Lehmann's bounds on two ³E″ levels of H₆⁴⁺ (triangular prism, R = 2 bohr)

Two electrons move in the continuum around fixed nuclei: a right triangular prism with every edge R has H(1), H(2) and H(3) at its base, and H(4), H(5) and H(6) above them in that order, where R = 2. In atomic units Ĥ = h₁ + h₂ + 1/r₁₂, with h = −∇²/2 − 1/r_H(1) − 1/r_H(2) − 1/r_H(3) − 1/r_H(4) − 1/r_H(5) − 1/r_H(6). Energies omit the nuclear repulsion, 9·1/2 + 6·1/2.8284 ≈ 6.621. The point group is D3h, with H(1) at (1.15, 0, −1.00) and the others placed by symmetry. In the sector ³E″ (transforming like xz), the levels are E₀ ≤ E₁ ≤ …, with each multiplet counted once. Enclose the lowest few together.

Energy bounds are rounded outwards (lower ones and ρ down, upper ones up), and certified gaps are rounded up. The height above E₀ and its percentage come from the printed bounds.

The states of h below −0.91 are counted by the eigenvalues above 1 of its Birman–Schwinger kernel. Expanding that in 1224 Sturmians, with a bound on the rest, shows that eigenvalue number 27 is at most 0.949, so there are only 26: 6×a₁′ + 3×a₂″ + 5×e′ + 3×e″ + a₂′. Gaussian orbitals |i⟩ approximate those, and 2×a₁′ + e′ more allow for correlation. Bounds on their residuals prove h ≥ Σ eᵢ|i⟩⟨i| − 0.91(1 − P), where P projects on all 30. These are the main ones used below, with their radius about the centre of charge and their e:

orbital | √⟨r²⟩ | e
1a₁′ | 1.46 | −3.1969
1a₂″ | 1.80 | −2.6095
1e′ | 1.84 | −2.4723
1e″ | 2.15 | −1.9284
2e′ | 2.5 | −1.6092
3e′ | 3.5 | −1.2945
2e″ | 3.3 | −1.1509
3e″ | 4.2 | −1.0206

Without repulsion a configuration has its bare energy, the sum of its e. A state with an electron outside P is only known to lie above −3.1969 − 0.91 = −4.1069, a ceiling on every bound from these orbitals. Bazley's projection restores part of the repulsion: by Cauchy–Schwarz, 1/r₁₂ is at least the operator that is (Q r₁₂ Q)⁻¹ on a set Q of configurations and 0 elsewhere, so that replacement lowers every level.

Alone in Q, a configuration is lifted by 1/⟨r₁₂⟩, which is less than its true ⟨1/r₁₂⟩, while the others stay at their bare energies. The lowest few are:

sector | configuration | bare | ⟨r₁₂⟩ | bare + 1/⟨r₁₂⟩ | ⟨1/r₁₂⟩
³E″ | 1a₁′ 1e″ | −3.1969 − 1.9284 = −5.1253 | 2.461 | −4.72 | 0.463
³E″ | 1a₂″ 1e′ | −2.6095 − 2.4723 = −5.0818 | 2.442 | −4.67 | 0.464
³E″ | 1e′ 1e″ | −2.4723 − 1.9284 = −4.4007 | 2.972 | −4.06 | 0.380
³E″ | 1a₁′ 2e″ | −3.1969 − 1.1509 = −4.3478 | 3.358 | −4.05 | 0.349
³E″ | 1a₂″ 2e′ | −2.6095 − 1.6092 = −4.2187 | 2.883 | −3.87 | 0.402
³E″ | 1a₁′ 3e″ | −3.1969 − 1.0206 = −4.2175 | 4.156 | −3.98 | 0.286
³E″ | 1a₂″ 3e′ | −2.6095 − 1.2945 = −3.9040 | 3.721 | −3.64 | 0.319

That projection supplies a ρ ≤ Eₙ. Take the lowest n Ritz functions ψ of K correlated Gaussians, with upper bounds λ and residuals r = (Ĥ − λ)ψ. If their matrix of (Ĥ − x)(Ĥ − ρ) has k negative eigenvalues, then at least k levels lie between x and ρ, so Eₙ₋ₖ > x. That is Lehmann's bound. Even with half its kinetic energy, h is certified to stay above −3.7. So with T the electrons' kinetic energy and any s > 0, Ĥ + c ≥ (T + s)/2 for c = 7.4 + s/2. Dividing the product by Ĥ + c gives a weighted bound, in which (ρ + c)μ takes the place of ‖r‖² when x is near λ, for a certified μ ≥ 2⟨r|(T + s)⁻¹|r⟩. For comparison, "one by one" estimates the gap from applying that to single functions from the top down, each taking as its ρ the better of the result for the level above and Bazley's bound on it.

³E″ has 8·3 (a₁′⊗e″) + 3·6 (a₂″⊗e′) + 6·3 (e′⊗e″) + 3·1 (e″⊗a₂′) = 63 configurations. With Q made from the lowest orbitals:

orbitals | size of Q | E₀ ≥ | E₁ ≥ | E₂ ≥
4 | 1 | −5.1253 | −4.6724 | −4.4007
6 | 3 | −4.7206 | −4.6691 | −4.3478
8 | 5 | −4.7168 | −4.6626 | −4.3478
13 | 12 | −4.7154 | −4.6515 | −4.3478
19 | 28 | −4.7084 | −4.6504 | −4.2175
26 | 51 | −4.7039 | −4.6478 | ceiling
27 | 54 | −4.7036 | −4.6478 | ceiling
30 | 63 | −4.7033 | −4.6458 | ceiling

Take n = 2, ρ = −4.107, s = 1 and c = 7.9. In brackets is each Ritz value's gap to its weighted lower bound, with both rounded outwards:

K | λ₀ | λ₁ | seconds
4 | −4.632 (0.531) | −4.597 (0.432) | 0.6
8 | −4.666 (0.222) | −4.614 (0.219) | 1.6
16 | −4.678 (0.099) | −4.626 (0.075) | 4.5
32 | −4.684 (0.023) | −4.630 (0.021) | 14
64 | −4.6852 (0.0042) | −4.6311 (0.0042) | 53
128 | −4.68542 (0.00067) | −4.63135 (0.00076) | 210

At K = 128, the certified gaps compare with the estimates from the matrix's diagonal alone:

level | ‖r‖²/(ρ − λ) | unweighted gap | μ(ρ + c)/(ρ − λ) | weighted gap | one by one
E₀ | 0.0457/0.57842 ≈ 0.079 | 0.084 | 9.99×10⁻⁵·3.793/0.57842 ≈ 0.00066 | 0.00067 | 0.0061
E₁ | 0.0540/0.52435 ≈ 0.10 | 0.099 | 0.000105·3.793/0.52435 ≈ 0.00076 | 0.00076 | 0.00076

level | leading configurations (uncertified) | best enclosure | height above E₀
E₀ | 1a₁′ 1e″ 91%, 1a₂″ 1e′ 7% | [−4.68609, −4.68542] | —
E₁ | 1a₂″ 1e′ 91%, 1a₁′ 1e″ 7% | [−4.63211, −4.63135] | [0.05331, 0.05474] (±1.3%)